Ground-state bootstrap of a soft mode with two components

On the whole of ℝ², with ħ = 1, H = ½(p_x² + p_y²) + V and
  V = 0.25(x² + y²) + 0.5(x² + y²)² − 0.5x²y² + 0.5(x² + y²)³ + 0.25(x³ − 3xy²).
Bound the ground energy E₀ on both sides.

Bounds, including derived ones, are rounded outwards (lower ones down, upper ones up). Widths, growth factors and percentages come from the printed numbers, and keep two significant digits.

Expanded, V = 0.5x⁶ + 1.5x⁴y² + 1.5x²y⁴ + 0.5y⁶ + 0.5x⁴ + 0.5x²y² + 0.5y⁴ + 0.25x³ − 0.75xy² + 0.25x² + 0.25y². The ground state is invariant under y → −y. The partial derivatives of V are
  V_x = 3x⁵ + 6x³y² + 3xy⁴ + 2x³ + xy² + 0.75x² − 0.75y² + 0.5x
  V_y = 3x⁴y + 6x²y³ + 3y⁵ + x²y + 2y³ − 1.5xy + 0.5y
Stationarity, ⟨[H, O]⟩ = 0, gives
  O = xp_x: ⟨p_x²⟩ = 3⟨x⁶⟩ + 6⟨x⁴y²⟩ + 3⟨x²y⁴⟩ + 2⟨x⁴⟩ + ⟨x²y²⟩ + 0.75⟨x³⟩ − 0.75⟨xy²⟩ + 0.5⟨x²⟩
  O = yp_y: ⟨p_y²⟩ = 3⟨x⁴y²⟩ + 6⟨x²y⁴⟩ + 3⟨y⁶⟩ + ⟨x²y²⟩ + 2⟨y⁴⟩ − 1.5⟨xy²⟩ + 0.5⟨y²⟩
  O = p_x: 3⟨x⁵⟩ + 6⟨x³y²⟩ + 3⟨xy⁴⟩ + 2⟨x³⟩ + ⟨xy²⟩ + 0.75⟨x²⟩ − 0.75⟨y²⟩ + 0.5⟨x⟩ = 0
So E₀ = ⟨ε⟩, with ε = 2x⁶ + 6x⁴y² + 6x²y⁴ + 2y⁶ + 1.5x⁴ + 1.5x²y² + 1.5y⁴ + 0.625x³ − 1.875xy² + 0.5x² + 0.5y².

Every state has ⟨O†O⟩ ≥ 0, and the ground state also has ⟨O†[H, O]⟩ ≥ 0, as O cannot lower its energy. For O = ∂_x + W, with a polynomial W, these are ⟨P⟩ ≥ 0 and ⟨N⟩ ≥ 0, where
  P = xV_x + W² − W_x, N = ½V_xx − 2WV_x + 0.5|∇W|², and likewise in the other variables.

From below:
  O = ∂_x + 1.58x + 0.113x² − 0.122y² + 0.656x³ + 0.543xy²: P₁ = 3.430336x⁶ + 6.712416x⁴y² + 3.294849x²y⁴ + 0.148256x⁵ − 0.037346x³y² − 0.132492xy⁴ + 4.085729x⁴ + 2.688308x²y² + 0.014884y⁴ + 1.10708x³ − 1.13552xy² + 1.0284x² − 0.543y² − 0.226x − 1.58
  O = ∂_y + 1.58y − 0.228xy + 0.541x²y + 0.657y³: P₂ = 3.292681x⁴y² + 6.710874x²y⁴ + 3.431649y⁶ − 0.246696x³y² − 0.299592xy⁴ + 2.761544x²y² + 4.07612y⁴ − 2.22048xy² − 0.541x² + 1.0254y² + 0.228x − 1.58
  ε − 0.5P₁ − 0.5P₂ = 0.284832x⁶ + 0.9974515x⁴y² + 0.9971385x²y⁴ + 0.2841755y⁶ − 0.074128x⁵ + 0.142021x³y² + 0.216042xy⁴ − 0.5428645x⁴ − 1.224926x²y² − 0.545502y⁴ + 0.07146x³ − 0.197xy² + 0.2563x² + 0.2588y² − 0.001x + 1.58
This equals 1.57 + Σ vᵀGv, where the positive pivots of G's Gaussian elimination show that it is a sum of squares:
  v = (xy², x³, y², x², x, 1), G = [0.3631385, 0.31272575, 0.044121, −0.0306, −0.312, −0.0049; 0.31272575, 0.284832, 0.0298105, −0.037064, −0.28, 0.0024; 0.044121, 0.0298105, 0.016498, 0.007537, −0.0315, −0.0101; −0.0306, −0.037064, 0.007537, 0.0171355, 0.03333, −0.0103; −0.312, −0.28, −0.0315, 0.03333, 0.2769, −0.0005; −0.0049, 0.0024, −0.0101, −0.0103, −0.0005, 0.01], pivots ≈ 0.36, 0.016, 0.0068, 0.0026, 6.1×10⁻⁵, 0.0012
  v = (y³, x²y, xy, y), G = [0.2841755, 0.317, 0.0639, −0.281; 0.317, 0.372, 0.0718, −0.317; 0.0639, 0.0718, 0.018, −0.0621; −0.281, −0.317, −0.0621, 0.279], pivots ≈ 0.28, 0.018, 0.0036, 6.9×10⁻⁵
Hence E₀ ≥ 1.57.

From above:
  O = ∂_x + 3.3x − 0.1xy²: N₃ = 0.6x⁶y² + 1.2x⁴y⁴ + 0.6x²y⁶ − 19.8x⁶ − 39.2x⁴y² − 19.6x²y⁴ + 0.15x³y² − 0.15xy⁴ − 5.7x⁴ + 2.52x²y² + 1.505y⁴ − 4.95x³ + 4.95xy² − 0.3x² + 0.17y² + 0.75x + 5.695
  O = ∂_y + 3.2y + 0.1x²y: N₄ = −0.6x⁶y² − 1.2x⁴y⁴ − 0.6x²y⁶ − 19.4x⁴y² − 38.8x²y⁴ − 19.2y⁶ + 0.3x³y² + 1.505x⁴ + 2.52x²y² − 5.3y⁴ + 9.6xy² + 0.82x² − 0.2y² − 0.75x + 5.37
  −ε − 0.16N₃ − 0.16N₄ + 0.02V_x = 1.168x⁶ + 3.376x⁴y² + 3.344x²y⁴ + 1.072y⁶ + 0.06x⁵ + 0.048x³y² + 0.084xy⁴ − 0.8288x⁴ − 2.3064x²y² − 0.8928y⁴ + 0.207x³ − 0.433xy² − 0.5682x² − 0.5102y² + 0.01x − 1.7704
This equals −2.38 + Σ vᵀGv:
  v = (xy², x³, y², x², x, 1), G = [3.344, 1.688, 0.042, 0.021, −1.81, −0.283; 1.688, 1.168, 0.003, 0.03, −1.08, −0.099; 0.042, 0.003, 0.3932, 0.6568, 0.0665, −0.4541; 0.021, 0.03, 0.6568, 1.3312, 0.2025, −0.847; −1.81, −1.08, 0.0665, 0.2025, 1.1258, 0.005; −0.283, −0.099, −0.4541, −0.847, 0.005, 0.6096], pivots ≈ 3.3, 0.32, 0.39, 0.23, 0.0061, 0.024
  v = (y³, y), G = [1.072, −0.643; −0.643, 0.398], pivots ≈ 1.1, 0.012
Hence E₀ ≤ 2.38.

Give weight 1 to x and y and weight 3 to each momentum. Both conditions, for all O up to a total weight, and stationarity, for products of two such O, form a semidefinite program in the moments. Its least and greatest ⟨H⟩ bound E₀, and its duals are checked exactly. The width between the bounds is relative to the zero-point energy, E₀ − min V ≈ 1.62.

constraints | free moments | lower | upper | width | seconds
⟨V⟩ with position moments only | 15 | −0.0001 | none | — | 0.01
weight 3, without ⟨O†[H, O]⟩ ≥ 0 | 14 | 1.576 | none | — | 0.02
weight 3 (12 operators) | 19 | 1.576 | 1.99 | 0.26 | 0.04
weight 4 (21 operators) | 34 | 1.602 | 1.6256 | 0.015 | 0.1
weight 5 (33 operators) | 52 | 1.61839 | 1.61974 | 8.3×10⁻⁴ | 0.3
weight 6 (51 operators) | 70 | 1.619225 | 1.619258 | 2.0×10⁻⁵ | 0.9
weight 7 (75 operators) | 97 | 1.61924304 | 1.61924307 | 1.9×10⁻⁸ | 3

Trial states give E₀ ≤ 1.631 (Hartree product) and E₀ ≤ 1.61924306 (44 oscillator states a variable). The bootstrap's upper bound passes the first at weight 4.

With constraints left out at weight 5, each bound's distance from the opposite end of the best interval, [1.61924304, 1.61924306], grows by the factor in brackets:

restriction | lower | upper
no O above weight 3 mixes variables | 1.605 (×17) | 1.714 (×190)
⟨O†[H, O]⟩ ≥ 0 only to weight 4, stationarity kept | 1.61836 (×1.0) | 1.6249 (×11)
⟨O†O⟩ only to weight 4 | 1.605 (×17) | 1.6246 (×11)
no O of weight 5 acts on x | 1.6095 (×11) | 1.6252 (×12)
no O of weight 5 acts on y | 1.607 (×14) | 1.6250 (×12)

The same constraints bound other means. The further columns are uncertified.

mean of | certified at weight 5 | a loose optimum at weight 3, without ⟨O†[H, O]⟩ ≥ 0 | Hartree product state
x | [0.00001, 0.0011] | 0.0018 | 0.0046
x² | [0.23103, 0.23172] | 0.23 | 0.23
y² | [0.23106, 0.23175] | 0.23 | 0.23
x²y² | [0.04867, 0.04895] | 0.055 | 0.052
x⁴ | [0.14431, 0.14498] | 0.16 | 0.14
p_x² | [1.1149, 1.1163] | 1.08 | 1.12

The variance of x is at least 0.231, so the dipole sum rule makes its polarizability at least 4 × 0.231² ≥ 0.213. A Gaussian with variances 0.22 and 0.22 gives E₀ ≤ 1.6714, above the best upper bound by 3.2% of the zero-point energy. The harmonic approximation min V + ½Σω, with min V ≈ 0 and ω ≈ 0.71, 0.71, gives 0.71, which is provably too low.